Certified correlations of the spin-½ Heisenberg chain of edge-sharing pentagons

Each cell n ∈ ℤ has spins aₙ, bₙ and cₙ of length ½ (ħ = 1), and

H = Σₙ [aₙ·bₙ₊₁ + bₙ·cₙ + cₙ·aₙ₊₁ + 0.5 aₙ·bₙ].

Bound the mean of O = bₙ·cₙ, averaged over n, in every ground state, and then other correlations.

Bounds, including those on probabilities, are rounded outwards (lower ones down, upper ones up). Widths and probabilities come from the printed bounds.

The spectrum of O runs from −0.75 to 0.25. A matrix-product state of bond dimension χ = 48 has energy at most U = −1.3448 per cell. A ground state of H is a trial state for H + tΣₙO, so if that operator's energy is at least L(t), then t⟨O⟩ ≥ L(t) − U.

For t = 2, that operator is the sum of the translates of

K = a₁·b₂ + 1.51 b₁·c₁ + 1.49 b₂·c₂ + c₁·a₂ + 0.19 a₁·b₁ + 0.31 a₂·b₂.

The sectors of K begin at −2.583 for total spin 0, −2.5855 for 1, −0.659 for 2 and 1.375 for 3. So ⟨O⟩ ≥ (−2.586 + 1.3448)/2 ≥ −0.621.

For t = −1, take

K = a₂·b₃ + c₁·a₂ + 0.5 a₂·b₂.

The cluster also holds c₂, a₃ and c₃, which this operator leaves free but the sectors count. The sectors of K begin at −(3 + 4√2)/8 ≈ −1.0821 for total spin ½, −(3 + 4√2)/8 ≈ −1.0821 for 3/2, −(3 + 4√2)/8 ≈ −1.0821 for 5/2 and 0.625 for 7/2. So ⟨O⟩ ≤ (−1.083 + 1.3448)/(−1) ≤ −0.261.

Averaged over translations, any state's density matrix on the consecutive sites a₁, b₁, c₁, a₂, b₂, c₂, a₃, b₃, c₃, a₄, b₄ (written a₁…b₄) has equal marginals on its first and last eight spins. Minimizing the energy over all such matrices, at round values of t picked with hindsight from the optimization below, gives:

t | L(t) | ⟨O⟩
−2 | −1.239 | ≤ −0.052
−1 | −1.062 | ≤ −0.282
−0.5 | −1.200 | ≤ −0.289
0.5 | −1.664 | ≥ −0.639
1 | −1.941 | ≥ −0.597
2 | −2.559 | ≥ −0.608

With t optimized for each side, and shown rounded, the interval closes as follows. Each row rests on separate certificates, which are not printed. At infinite t, H drops out, which leaves a bound on O alone, such as an end of its spectrum. Widths are fractions of the operator's spectral range.

best cluster tried of each length, by L(0) | L(0) | best t (lower, upper) | ⟨O⟩ | width | time
a₁…b₂ | −1.758 | ∞, −1.55 | −0.75 to 0.143 | 89% | 0.04 s
a₁…c₂ | −1.631 | 1.91, −1.85 | −0.620 to 0.129 | 75% | 0.05 s
c₁…c₃ | −1.509 | 1.91, −0.908 | −0.620 to −0.309 | 31% | 0.07 s
b₁…c₃ | −1.418 | 1.19, −0.857 | −0.596 to −0.313 | 28% | 0.09 s
b₁…a₄ | −1.417 | 1.18, −0.82 | −0.595 to −0.319 | 28% | 0.2 s
c₁…c₄ | −1.416 | 1.17, −0.878 | −0.595 to −0.324 | 27% | 0.4 s
a₁…b₄ | −1.416 | 1.17, −0.89 | −0.595 to −0.324 | 27% | 2 s

Without any U, a₁…b₄ allows −0.75 to 0.25; with U = −0.77 (χ = 1), −0.75 to 0.227; with U = −1.151 (χ = 2), −0.694 to −0.109; with U = −1.299 (χ = 4), −0.628 to −0.273; with U = −1.326 (χ = 8), −0.610 to −0.304.

The same method bounds other means. The last two columns, from the density matrix that gives L(0) and from the trial state, are uncertified.

operator | spectral range | proved on a₁…b₄ | width | at L(0) | trial state
aₙ·bₙ₊₁ | 1 | −0.591 to −0.302 | 29% | −0.456 | −0.431
bₙ·cₙ | 1 | −0.595 to −0.324 | 27% | −0.465 | −0.440
aₙ·bₙ | 1 | −0.215 to 0.067 | 28% | −0.059 | −0.068
aₙ·cₙ | 1 | −0.115 to 0.132 | 25% | 0.019 | 0.019
bₙ·aₙ₊₁ | 1 | 0.066 to 0.25 | 18% | 0.204 | 0.177
aₙ·aₙ₊₁ | 1 | −0.090 to 0.098 | 19% | 0.012 | 0.017
cₙ·cₙ₊₁ | 1 | −0.114 to 0.079 | 19% | −0.008 | −0.005
bₙ·cₙ₊₁ | 1 | −0.188 to 0.105 | 29% | −0.014 | −0.018
aₙ·cₙ₊₁ | 1 | 0.067 to 0.25 | 18% | 0.205 | 0.178

These averages over n have consequences. The spins aₙ and bₙ₊₁ are entangled for at least some n, as −0.302 < −0.25, the limit for separable states, and form a singlet with mean probability 55.2 to 84.1%. The spins bₙ and cₙ are entangled for at least some n, as −0.324 < −0.25, and form a singlet with mean probability 57.4 to 84.5%. The signs of ⟨aₙ·bₙ⟩, ⟨aₙ·cₙ⟩, ⟨aₙ·aₙ₊₁⟩, ⟨cₙ·cₙ₊₁⟩ and ⟨bₙ·cₙ₊₁⟩ stay open.